The best shape of cluster for the Kondo–Hubbard model on the simple cubic lattice at n = 1/2

Spin-½ electrons move on an infinite three-dimensional lattice. Each site i also has a localized spin ½, labelled i′. The bond vectors, in the lattice basis, are (1,0,0), (0,1,0), (0,0,1). Each site has six bonds.

  H = −Σ_bonds t T_ij + Σ_sites [U d_i + J_K S_i·S_i′],

with T_ij = Σ_σ (c†_iσ c_jσ + h.c.), n_i = n_i↑ + n_i↓, d_i = n_i↑ n_i↓ and S_i the spin at i. Here t = 1, U = 8 and J_K = 3. There are n = 1/2 electrons per site, and e is the ground-state energy per site.

Which of these clusters of five sites gives the highest lower bound on e? Sites are named by position, so 100 is the site at (1,0,0).
  (a) 000 001 002 011 111
  (b) 000 001 010 101 110
  (c) 001 010 011 012 021
  (d) 000 001 010 011 100

Bounds are rounded outwards (lower ones down, upper ones up). Gaps come from the printed numbers.

Averaging a ground state over the lattice's symmetries keeps its energy and gives equivalent terms equal means. So if a cluster operator h has the same total coefficient, for each type of term, as one cell of H − μ Σ n_i, then e − 0.5μ = ⟨h⟩, which is at least the lowest level λ of h over all sectors of particle number and Sᶻ. Each bound has its own best μ, and a cluster's means refer to a mixture of the lowest states of h with the right density. A cell has three bonds, so with the sites numbered as listed, equal weights are:
cluster | bonds | shape | weight of a bond | of a site
(a) | 12 23 24 45 | tree | 3/4 | 1/5
(b) | 12 13 24 35 | path | 3/4 | 1/5
(c) | 13 23 34 35 | star | 3/4 | 1/5
(d) | 12 13 15 24 34 | 4-ring, one dangling site | 3/5 | 1/5

Upper bounds come from trial states. Uncorrelated sites, filled at random so as to minimize just the on-site terms, have energy −1.125. A Fermi sea among frozen local spins (a net spin of 0.26 per site) gives e ≤ −1.3777. Separate rods holding 1/2 of the bonds, in matrix-product states of bond dimension 120, give e ≤ −1.6762. A gap is the distance from a lower bound to −1.6762, relative to the energy −1.125 + 1.6762 = 0.5512 gained over the uncorrelated sites.

Each bound is at its best μ. N lists the particle numbers in one optimal mixture, with uncertified probabilities.
cluster | equal weights | optimized weights | gap | N | seconds
(a) | −3.0457 | −2.8014 | 204% | 2 (0.50), 3 (0.50) | 2
(b) | −3.0562 | −2.9526 | 232% | 2 (0.50), 3 (0.50) | 2
(c) | −2.9542 | −2.6064 | 169% | 2 (0.75), 4 (0.25) | 1
(d) | −2.8284 | −2.7348 | 192% | 2 (0.50), 3 (0.50) | 2

Cluster (c) is best after optimization, while with equal weights (d) is best. More bonds do not settle it: (d) has 5, against 4 in (c). Reweighting helps (c) most, by 0.3478.

The weights of (b), at μ = −3.16, round to
  h = −2.09(T_12 + T_13)/2 − 0.91(T_24 + T_35)/2 + 1.12 S_1·S_1′ + 1.48(S_2·S_2′ + S_3·S_3′)/2 + 0.4(S_4·S_4′ + S_5·S_5′)/2 + 3.23 d_1 + 4.2(d_2 + d_3)/2 + 0.57(d_4 + d_5)/2 + 1.16 n_1 + 1.58(n_2 + n_3)/2 + 0.42(n_4 + n_5)/2.
With 0, 1, 2, … electrons the lowest levels are about 0.00, −1.08, −1.375, −1.370, −1.17, −0.68, 0.19, 1.31, 4.58, 8.36, 14.32. The proved minimum gives e ≥ −1.3749 − 3.16 × 0.5 = −2.9549. A separate certificate, not shown, has less rounded coefficients, and its own minimum over all particle numbers gives −2.9526.

The weights of (d), at μ = −2.48, round to
  h = −1.72(T_12 + T_13)/2 − 0.7 T_15 − 0.58(T_24 + T_34)/2 + 1.47 S_1·S_1′ + 1.12(S_2·S_2′ + S_3·S_3′)/2 + 0.25 S_4·S_4′ + 0.16 S_5·S_5′ + 3.31 d_1 + 3.17(d_2 + d_3)/2 + 0.68 d_4 + 0.84 d_5 + 1.3 n_1 + 0.87(n_2 + n_3)/2 + 0.17 n_4 + 0.14 n_5.
The levels are about 0.00, −1.20, −1.495, −1.495, −1.32, −0.81, 0.25, 1.57, 3.94, 6.79, 12.96. The proved minimum gives e ≥ −1.4955 − 2.48 × 0.5 = −2.7355. A separate certificate with less rounded coefficients gives −2.7348.

For (c), at μ = −2.14, h is the sum over rows of the coefficient times the average of the operators.
operators | equal share | mean at equal shares (uncertified) | optimized coefficient, rounded
S_i·S_i′, total 3:
  S_1·S_1′, S_2·S_2′, S_4·S_4′, S_5·S_5′ | 4/5 | −0.22 | 0.77
  S_3·S_3′ | 1/5 | −0.08 | 2.23
d_i, total 8:
  d_1, d_2, d_4, d_5 | 4/5 | 0.01 | 3.88
  d_3 | 1/5 | 0.11 | 4.12
n_i, total 2.14:
  n_1, n_2, n_4, n_5 | 4/5 | 0.43 | 0.38
  n_3 | 1/5 | 0.76 | 1.76
The terms that leave no choice add −3(T_13 + T_23 + T_34 + T_35)/4.
The levels are about 0.00, −1.41, −1.537, −1.535, −1.535, −1.18, −0.02, 1.14, 2.30, 4.40, 12.28. The proved minimum gives e ≥ −1.5368 − 2.14 × 0.5 = −2.6068. A separate certificate with less rounded coefficients gives −2.6064. Equal weights let ⟨n_3⟩ exceed ⟨n_1⟩ by 0.33, and the optimum brings both to about 0.50.

The gap 0.9302 of (c) splits among the terms of H by the difference of their uncertified means:
term | coefficient per site | mean in the bound | in the best trial state | part of the gap
T_ij | −3 | 0.68748 | 0.22405 | 1.3903
S_i·S_i′ | 3 | −0.22439 | −0.33995 | −0.3467
d_i | 8 | 0.01616 | 0.00197 | −0.1135
These approximate parts add up to 0.9301.

Two shapes can share H, each adding its own λ. Pairing (c) with (d) gains nothing at this precision. No other pair was tried.

Result: −2.6064 ≤ e ≤ −1.6762, a gap of 169%. The lower bound comes from the separate certificate for cluster (c). The best mean-field energy found, −1.3777, is too high by 0.2985 to 1.2287.

With J_K and U set to zero, the optimized bounds become (a) −2.7529, (b) −2.8309, (c) −2.5981 and (d) −2.6692, so the lead is unchanged.